Moment bounds for a linear bridge between formally t₂g² and t₂g⁴ ions

The cluster has eight orbitals and 10 electrons, with model parameters in eV:
- ion A: orbitals xz, yz and xy at ε = −3.2, with xy raised by 0.5; U = 5, J = 0.8
- ligand L: orbitals x and y at ε = −8; U = 4, J = 0.8
- ion B: orbitals xz, yz and xy at ε = −12.9, with xy raised by 0.5; U = 5, J = 0.8
Each atom has Σ εᵢnᵢ + U Σ nᵢ↑nᵢ↓, plus Kanamori's (U − 5J/2)nᵢnⱼ − 2J Sᵢ·Sⱼ + J(c†ᵢ↑c†ᵢ↓cⱼ↓cⱼ↑ + h.c.) for each pair of its orbitals. The hopping −t Σσ (c†ᵢσ cⱼσ + h.c.) has t = 0.6 for A(xz)–L(x), A(yz)–L(y), B(xz)–L(x) and B(yz)–L(y).

E(S) is this finite model's lowest energy with total spin S, measured from −51.3 eV, the rounded minimum without hopping. Do high-degree operators on single atoms or bilinears between atoms give the better lower bound?

Bounds are rounded outwards (lower ones down, upper ones up). Gaps and percentages come from the printed numbers, and those marked ≤ are rounded up.

Writing n(s) for n electrons with spin s, the interacting atoms have these lowest energies at and near their fillings:
- A: 1(1/2) at −3.2; 2(0) at −2.2; 2(1) at −3.8; 3(1/2) at 0.957; 3(3/2) at −1.3
- L: 2(0) at −12.8; 2(1) at −14.4; 3(1/2) at −16; 4(0) at −16
- B: 3(1/2) at −28.143; 3(3/2) at −30.4; 4(0) at −30.146; 4(1) at −31.5; 5(1/2) at −30

Without hopping, a lowest state has 2(1) on A, 4(0) on L and 4(1) on B, at −3.8 − 16 − 31.5. With it, numerical eigenvectors give E(0) ≤ −0.3758, E(1) ≤ −0.3641, E(2) ≤ −0.3386 and E(3) ≤ 1.8450. For certified lower bounds we minimize ⟨H⟩ over symmetric moments that make ⟨X†Y⟩ positive semidefinite for X and Y in one list for the whole cluster, in a state annihilated by Σnᵢ − 10, by the total Sᶻ − S and S⁺, and by operators that lead to an impossible sector. The list always has 1, c, c† and the bilinears within each atom.

One route adds the bilinears between atoms, which gives the D, Q and G conditions. The other makes each interacting atom's density matrix positive, and adds the spin-½ parts of its cubic operators c†cc and quintic ones c†c†ccc, with adjoints, in which just one orbital, a hopping one, appears an odd number of times. For example, with A's orbitals numbered in order, the commutator of c₁↑ with that atom's energy is −3.2c₁↑ + 5n₁↓c₁↑ + 2.6n₂↑c₁↑ + 3.4n₂↓c₁↑ − 0.8S⁻₂c₁↓ + 0.8c†₁↓c₂↓c₂↑ + 2.6n₃↑c₁↑ + 3.4n₃↓c₁↑ − 0.8S⁻₃c₁↓ + 0.8c†₁↓c₃↓c₃↑. Spin dressing adds Sᶻc↑ + S⁻c↓, with an ion's spin and another atom's hopping electron.

constraints | moments for each S | seconds | E(0) ≥ | E(1) ≥ | E(2) ≥ | gap/|E(0)|
atomic density matrices | 119, 235, 235 | 0.9 | −1.063 | −1.021 | −0.4211 | 183%
those + cubic | 260, 517, 517 | 2.5 | −0.540 | −0.519 | −0.3430 | 44%
those + cubic + quintic | 1331, 2659, 2659 | 72 | −0.501 | −0.483 | −0.3428 | 33%
DQG | 157, 366, 366 | 1.7 | −0.4254 | −0.3713 | −0.3388 | 13%
DQG + atomic density matrices | 197, 445, 445 | 3.4 | −0.4005 | −0.3701 | −0.3388 | 6.6%
both routes | 1373, 2797, 2797 | 78 | −0.3949 | −0.3688 | −0.3388 | 5.1%
both + spin dressing | 1555, 3209, 3209 | 122 | −0.3910 | −0.3688 | −0.3388 | 4.0%

For the singlet, which hopping takes down to −0.376 eV, the atomic route leaves 2.5 times the gap that DQG does. The trial states put the triplet 11.7 meV above the singlet, and the table proves at least 7 meV. These are some uncertified optimal moments for S = 0, each rounded on its own, where a hop is Σσ (c†c + h.c.).

mean of | first row | with cubic | DQG | last row | trial state, symmetrized
electrons in A(xz) | 1.000 | 0.952 | 0.974 | 0.983 | 1.005
electrons in A(xy) | 0.000 | 0.149 | 0.005 | 0.052 | 0.001
electrons in L(x) | 1.780 | 1.871 | 1.914 | 1.909 | 1.921
electrons in B(xz) | 1.684 | 1.603 | 1.594 | 1.581 | 1.573
electrons in B(xy) | 1.072 | 1.000 | 1.032 | 1.001 | 1.000
spin squared on A | 2.000 | 2.008 | 1.853 | 1.956 | 1.950
spin squared on B | 1.451 | 1.741 | 1.712 | 1.794 | 1.817
hop A(xz)–L(x) | 0.937 | 0.562 | 0.360 | 0.329 | 0.277
hop L(x)–B(xz) | 0.527 | 0.378 | 0.333 | 0.359 | 0.338
spin product of A and B | −1.561 | −1.778 | −1.718 | −1.807 | −1.826

Scaling every hopping changes the comparison as follows.

S | factor | E(S) ≤ | with cubic | gap | DQG | gap
0 | 0.25 | −0.0238 | −0.0328 | 38% | −0.0308 | 29%
0 | 0.5 | −0.0950 | −0.1316 | 39% | −0.1077 | 13%
0 | 2 | −1.7966 | −2.261 | 26% | −1.998 | 11%
0 | 4 | −6.2294 | −7.138 | 15% | −6.414 | 3.0%
1 | 0.25 | −0.023745 | −0.0309 | 30% | −0.023820 | 0.32%
1 | 0.5 | −0.09404 | −0.1255 | 33% | −0.09456 | 0.55%
1 | 2 | −1.7083 | −2.177 | 27% | −1.850 | 8.3%
1 | 4 | −6.1189 | −6.855 | 12% | −6.266 | 2.4%
2 | 0.25 | −0.023608 | −0.023624 | ≤0.07% | −0.023611 | ≤0.02%
2 | 0.5 | −0.092016 | −0.09226 | 0.27% | −0.092033 | ≤0.02%
2 | 2 | −1.2790 | −1.499 | 17% | −1.2899 | 0.85%
2 | 4 | −4.8047 | −5.279 | 9.9% | −4.8414 | 0.76%